Lowest level of a decomino with free and hard walls

· A B · ·
· C D E ·
F G H I J

In the union of these 10 unit squares, a particle has the energy ∫|∇ψ|² + ∮αψ², so that ∂ψ/∂n + αψ = 0 on the boundary. Here α = ∞ (hard, ψ = 0) along the left of F and the top of F; and α = 0 (free, or Neumann) on every other wall. Bound the lowest eigenvalue λ, in the continuum. Then bound the probabilities of some well-occupied squares.

Bounds, including those on probabilities, are rounded outwards (lower ones down, upper ones up). Gaps and the probabilities' ranges come from the printed bounds.

Along a straight run of squares, the energy per unit probability is at least the lowest level of an interval with the same length and end coefficients.

direction | runs | length | α at the ends | level ≥
along x | AB | 2 | 0, 0 | 0
along x | CDE | 3 | 0, 0 | 0
along x | FGHIJ | 5 | 0, ∞ | 0.0986
along y | ACG, BDH | 3 | 0, 0 | 0
along y | EI | 2 | 0, 0 | 0
along y | F | 1 | 0, ∞ | 2.4674
along y | J | 1 | 0, 0 | 0

No square's two runs are cheaper than A's, so slicing gives only λ ≥ 0.

From above, try a piecewise bilinear ψ with these corner values:

 ·  9 10 10  ·  ·
 ·  8  9 11 12  ·
 0  0  8 11 13 14
 0  3  7 11 13 14

Summed over A to J, ∫|∇ψ|² = (12 + 10 + 292 + 40 + 16 + 36 + 238 + 76 + 24 + 6)/6 = 125 and ∫ψ² = (2922 + 3604 + 1540 + 3442 + 4978 + 36 + 844 + 3118 + 5196 + 6564)/36 = 2687/3. So λ ≤ 375/2687 ≤ 0.1396.

Hersch's method gives each shared edge its own number p, and adds p∫ψ² over that edge to the energy on one side and −p∫ψ² on the other, which changes nothing in total. Each square then separates into intervals with these Robin coefficients at their ends (α at walls), and λ is at least the lowest square's level. The table gives each interval's two coefficients and its ground state, with rounded constants and coordinates measured within the square, and adds up the exact levels, each rounded down.

square | x ends: ground state | y ends: ground state | level ≥
A | (0, −0.03): cosh(0.174x) | (0.11, 0): cos(0.326(1−y)) | −0.0304 + 0.1060 = 0.0756
B | (0.03, 0): cos(0.172(1−x)) | (0.04, 0): cos(0.199(1−y)) | 0.0297 + 0.0394 = 0.0691
C | (0, −0.16): cosh(0.411x) | (0.43, −0.11): cos(0.496y − 0.71) | −0.1690 + 0.2460 = 0.0770
D | (0.16, −0.09): cos(0.233x − 0.60) | (0.06, −0.04): cos(0.132y − 0.43) | 0.0543 + 0.0174 = 0.0717
E | (0.09, 0): cos(0.296(1−x)) | (−0.02, 0): cosh(0.142(1−y)) | 0.0873 − 0.0202 = 0.0671
F | (∞, −1.69): sinh(1.54x) | (0, ∞): cos(πy/2) | −2.3780 + 2.4674 = 0.0894
G | (1.69, −0.31): sin(0.761x + 0.42) | (0, −0.43): cosh(0.707y) | 0.5789 − 0.4993 = 0.0796
H | (0.31, −0.13): cos(0.363x − 0.71) | (0, −0.06): cosh(0.247y) | 0.1317 − 0.0613 = 0.0704
I | (0.13, −0.07): cos(0.223x − 0.53) | (0, 0.02): cos(0.141y) | 0.0498 + 0.0198 = 0.0696
J | (0.07, 0): cos(0.262(1−x)) | (0, 0): 1 | 0.0683

Hence λ ≥ 0.0671, set by E. Subdividing tightens this. Each row below uses the optimal p on its grid for the lower bound, and Rayleigh–Ritz with piecewise biquadratic functions for the upper one. Graded parts grow as 1:3:5:… from both ends.

parts per side | numbers p | functions | lower | upper | gap/upper | time
1 | 12 | 52 | 0.0713 | 0.1167 | 39% | 7 ms
2 equal | 64 | 184 | 0.0802 | 0.1102 | 27% | 20 ms
4 graded | 288 | 688 | 0.0900 | 0.1039 | 13% | 40 ms
8 graded | 1216 | 2656 | 0.0954 | 0.1014 | 5.9% | 0.1 s
16 graded | 4992 | 10432 | 0.0979 | 0.1005 | 2.6% | 0.6 s

Add a potential ±v where the ground state has probability P. As a trial state it gives λ(±v) ≤ λ ± vP, so with λ ≤ 0.1005, Hersch's lower bounds on λ(+v) and λ(−v) confine P.

place | v | λ(+v) ≥ | λ(−v) ≥ | proved range of P | best trial state
J | 0.2 | 0.1262 | 0.0554 | 12.8% to 22.6% | 17.6%
I | 0.2 | 0.1243 | 0.0664 | 11.9% to 17.1% | 14.6%
E | 0.2 | 0.1235 | 0.0673 | 11.5% to 16.6% | 14.1%
B | 0.2 | 0.1185 | 0.0710 | 9.0% to 14.8% | 11.7%